Exactly solvable pieces for the spin-5/2 Heisenberg model on the square-octagon lattice with the short diagonals of its octagons, J = (1, 1, 1/2)

Spins 5/2 sit on the infinite square-octagon lattice with the short diagonals of its octagons. Its 2D cell has four sites (A1 to A4), and A4(1,0) is A4 shifted by (1,0) cells. Each cell's 14 bonds form three symmetry classes:
class 1, J₁ = 1: A1–A2, A1–A4(1,0), A2–A3, A3–A4(1,0) (making squares)
class 2, J₂ = 1: A1–A3(0,−1), A2–A4 (making dimers)
class 3, J₃ = 1/2: A1–A2(1,0), A1–A2(0,−1), A1–A4, A1–A4(1,−1), A2–A3(−1,0), A2–A3(0,−1), A3–A4, A3–A4(1,1) (short diagonals, making separate nets)
H = Σ J Sᵢ·Sⱼ counts each bond once, with ħ = 1. Bound the ground-state energy per site, e.

Decimal bounds are rounded outwards (lower ones down, upper ones up). Gaps and percentages come from the printed numbers.

Let cₖ be the mean of ⟨S·S⟩ over class k. The classes have 1, 1/2 and 2 bonds per site, so e = c₁ + (1/2)c₂ + c₃. An operator inequality on a small piece, averaged over its symmetry copies, constrains c₁, c₂ and c₃ in any state. Minimizing e under such constraints gives a lower bound. A piece's sites are numbered as listed, and a sum of spins shares its letter with its quantum number.

Single bonds allow −35/4 ≤ c₁, c₂, c₃ ≤ 25/4, so e ≥ −175/8, with the optimum c = (−35/4, −35/4, −35/4).

Stars.
(a) On the four-arm star {A1, A2, A4, A3(0,−1), A4(1,0)}, K = S₂+S₃+S₄+S₅ and T = S₁+K give S₁·K = (1/2)T(T+1) − (1/2)K(K+1) − 35/8, with minimum −55/2 at (K, T) = (10, 15/2) (next −25 at (9, 13/2), then −45/2 at (8, 11/2)). Its bonds 1–2, 1–5 (class 1), 1–4 (class 2) and 1–3 (class 3) give 2c₁ + c₂ + c₃ ≥ −55/2, which the last optimum's −35 violates.
(b) On the seven-arm star {A1, A2, A4, A2(1,0), A2(0,−1), A3(0,−1), A4(1,0), A4(1,−1)}, K = S₂+…+S₈ and T = S₁+K give S₁·K = (1/2)T(T+1) − (1/2)K(K+1) − 35/8, with minimum −185/4 at (K, T) = (35/2, 15) (next −175/4 at (33/2, 14), then −165/4 at (31/2, 13)). Its bonds 1–2, 1–7 (class 1), 1–6 (class 2) and 1–3, 1–4, 1–5, 1–8 (class 3) give 2c₁ + c₂ + 4c₃ ≥ −185/4, which the last optimum's −245/4 violates.
By (a) and (b), e = (1/3)(2c₁ + c₂ + c₃) + (1/6)(2c₁ + c₂ + 4c₃) ≥ −55/6 − 185/24 = −135/8, now at c = (−15/2, −25/4, −25/4).

Simplices.
(c) On the triangle {A1, A2, A4}, T = S₁+S₂+S₃ gives S₁·S₂ + S₁·S₃ + S₂·S₃ = (1/2)T(T+1) − 105/8, with minimum −51/4 at T = 1/2 (next −45/4 at 3/2, then −35/4 at 5/2). Its bonds 1–2 (class 1), 2–3 (class 2) and 1–3 (class 3) give c₁ + c₂ + c₃ ≥ −51/4, which the last optimum's −20 violates.
The new optimum also rests on pieces of an earlier kind.
(d) On the two-arm star {A1, A2, A4(1,0)}, K = S₂+S₃ and T = S₁+K give S₁·K = (1/2)T(T+1) − (1/2)K(K+1) − 35/8, with minimum −15 at (K, T) = (5, 5/2) (next −25/2 at (4, 3/2), then −23/2 at (5, 7/2)). Its two bonds of class 1 give 2c₁ ≥ −15, which the last optimum's −15 just meets.
(e) On the six-arm star {A1, A2, A4, A2(1,0), A2(0,−1), A4(1,0), A4(1,−1)}, K = S₂+…+S₇ and T = S₁+K give S₁·K = (1/2)T(T+1) − (1/2)K(K+1) − 35/8, with minimum −40 at (K, T) = (15, 25/2) (next −75/2 at (14, 23/2), then −35 at (13, 21/2)). Its bonds 1–2, 1–6 (class 1) and 1–3, 1–4, 1–5, 1–7 (class 3) give 2c₁ + 4c₃ ≥ −40, which the last optimum's −40 just meets.
By (d), (e) and (c), e = (1/8)(2c₁) + (1/8)(2c₁ + 4c₃) + (1/2)(c₁ + c₂ + c₃) ≥ −15/8 − 5 − 51/8 = −53/4, now at c = (−15/2, 1, −25/4).

Complete multipartite pieces gain nothing, as c = (−15/2, 1, −25/4) still satisfies all 6 inequalities kept for these pieces, which aren't listed here.

Pieces with weighted inner bonds.
(f) On the bow tie {A1, A2, A4, A2(1,0), A4(1,0)}, K = S₂+S₃, L = S₄+S₅, M = K+L and T = S₁+M give 2S₁·M + S₄·S₅ + S₂·S₃ = T(T+1) − M(M+1) + (1/2)L(L+1) + (1/2)K(K+1) − 105/4, with minimum −85/2 at (K, L, M, T) = (4, 4, 8, 11/2), (4, 5, 9, 13/2) and (5, 5, 10, 15/2) (next −83/2 at (3, 4, 7, 9/2) and (3, 5, 8, 11/2)), up to swapping like groups of sites. Its bonds 1–2, 1–5 (class 1), 2–3, 4–5 (class 2) and 1–3, 1–4 (class 3), counted with their weights, give 4c₁ + 2c₂ + 4c₃ ≥ −85/2, which the last optimum's −53 violates.
By (f), e = (1/4)(4c₁ + 2c₂ + 4c₃) ≥ −85/8, now at c = (−15/2, 25/4, −25/4).

Trial states give upper bounds.
Put A2 and A4 down and A1 and A3 up in every cell. Then 4 of 4, 0 of 2 and 8 of 8 bonds are antiparallel, so c = (−25/4, 25/4, −25/4) and e ≤ −75/8 = −9.375.
On each antiparallel bond, with i up and j down, now apply exp(−2iθ SˣᵢSʸⱼ), and write s = sin θ, u = cos θ. These gates commute, and a partner of spin S shortens a site's mean spin by u^(2S). Summing 2S over a site's partners gives m = 30. With g = uᵐ⁻¹, a gated bond's ⟨S·S⟩ is multiplied by gᵢgⱼ + s(gᵢ + gⱼ), and any other's by u^(2S) for each partner that its ends don't share:
  c₁ = −(25/4)u⁵⁸ − (25/2)su²⁹
  c₂ = (25/4)u²⁰
  c₃ = −(25/4)u⁵⁸ − (25/2)su²⁹
At s = 0.04, c ≈ (−6.4549, 6.1507, −6.4549) and e ≤ −9.8344.
Or isolate the square {A1, A3, A2, A4(1,0)}, repeated in every cell. Rotation-averaged ground states make all other bonds vanish. On {A1, A3, A2, A4(1,0)}, K = S₁+S₂, L = S₃+S₄ and T = K+L give K·L = (1/2)T(T+1) − (1/2)L(L+1) − (1/2)K(K+1), with minimum −30 at (K, L, T) = (5, 5, 0). So e ≤ (−30)/4 = −15/2 = −7.5.

Each row keeps the pieces above it, except in the last column. Gaps run from the exact fractions above to the −9.8344 of the gated state, relative to its magnitude.
pieces added | inequalities kept for these pieces (the strongest for each left side) | e ≥ | gap | e ≥ from these and single bonds
single bonds | 6 | −21.8750 | 122% | −21.8750
stars | 16 | −16.8750 | 72% | −16.8750
simplices | 1 | −13.2500 | 35% | −15.1250
complete multipartite pieces | 6 | −13.2500 | 35% | −18.1250
pieces with weighted inner bonds | 490 | −10.6250 | 8.0% | −10.6250
The last column also rests on:
  2c₂ + 2c₃ ≥ −30, from equal weights on the square {A1, A2, A4, A3(0,−1)} (opposite corners first)
  4c₁ + 2c₃ ≥ −85/2, from equal weights on the complete bipartite graph of 2 + 3 sites {A1, A3, A2, A4, A4(1,0)}
  for simplices, e = (1/2)c₁ + (1/2)c₃ + (1/2)(c₁ + c₂ + c₃) ≥ −35/8 − 35/8 − 51/8 = −121/8
  for complete multipartite pieces, e = (1/4)(2c₂ + 2c₃) + (1/4)(4c₁ + 2c₃) ≥ −15/2 − 85/8 = −145/8
Of the inequalities kept in all rows together, 505 aren't printed above, as no bound in the table needs them.

So −10.6250 ≤ e ≤ −9.8344. With e ≤ −9.8344, single bonds and the lettered inequalities force −7.500 ≤ c₁ ≤ 1.832; c₂ ≥ −5.832; c₃ ≤ 0.582.

Varying J₃ alone also uses:
  4c₃ ≥ −55/2, from equal weights on the four-arm star {A1, A4, A2(1,0), A2(0,−1), A4(1,−1)}
  6c₁ + 3c₂ + 2c₃ ≥ −205/4, from weights 3 (1–2, 1–3, 1–4) and 1 (2–3, 2–4) on the braced square {A1, A3(0,−1), A2, A4(1,0)}
  22c₁ + 11c₂ + 10c₃ ≥ −745/4, from weights 11 (1–2, 1–3, 1–4) and 5 (2–3, 2–4) on the braced square {A1, A3(0,−1), A2, A4(1,0)}
  26c₁ + 13c₂ + 10c₃ ≥ −875/4, from weights 13 (1–2, 1–3, 1–4) and 5 (2–3, 2–4) on the braced square {A1, A3(0,−1), A2, A4(1,0)}
  20c₁ + 11c₂ + 20c₃ ≥ −825/4, from weights 11 (1–2) and 5 (1–3, 1–4, 1–5, 1–6, 2–3, 2–4, 2–5, 2–6) on the 6-site piece {A1, A3(0,−1), A2, A2(0,−1), A4(1,0), A4(1,−1)}
  4c₁ + 2c₂ + 8c₃ ≥ −135/2, from weights 2 (1–2, 1–3, 1–4, 1–5, 1–6, 1–7) and 1 (4–5, 6–7) on the 7-site piece {A1, A2(0,−1), A4(1,−1), A2, A4, A2(1,0), A4(1,0)}
The bound is then a broken line:
J₃ | optimal c | e ≥
0 to 1/6 | (−25/4, −35/4, 25/4) | −85/8 + (25/2)J₃
1/6 to 5/26 | (−15/2, −15/4, 5/2) | −75/8 + 5J₃
5/26 to 5/22 | (−15/2, −5/4, −3/4) | −65/8 − (3/2)J₃
5/22 to 5/11 | (−15/2, 5/4, −7/2) | −55/8 − 7J₃
5/11 to 1 | (−15/2, 25/4, −25/4) | −35/8 − (25/2)J₃
1 to 2 | (−65/16, 15/8, −55/8) | −25/8 − (55/4)J₃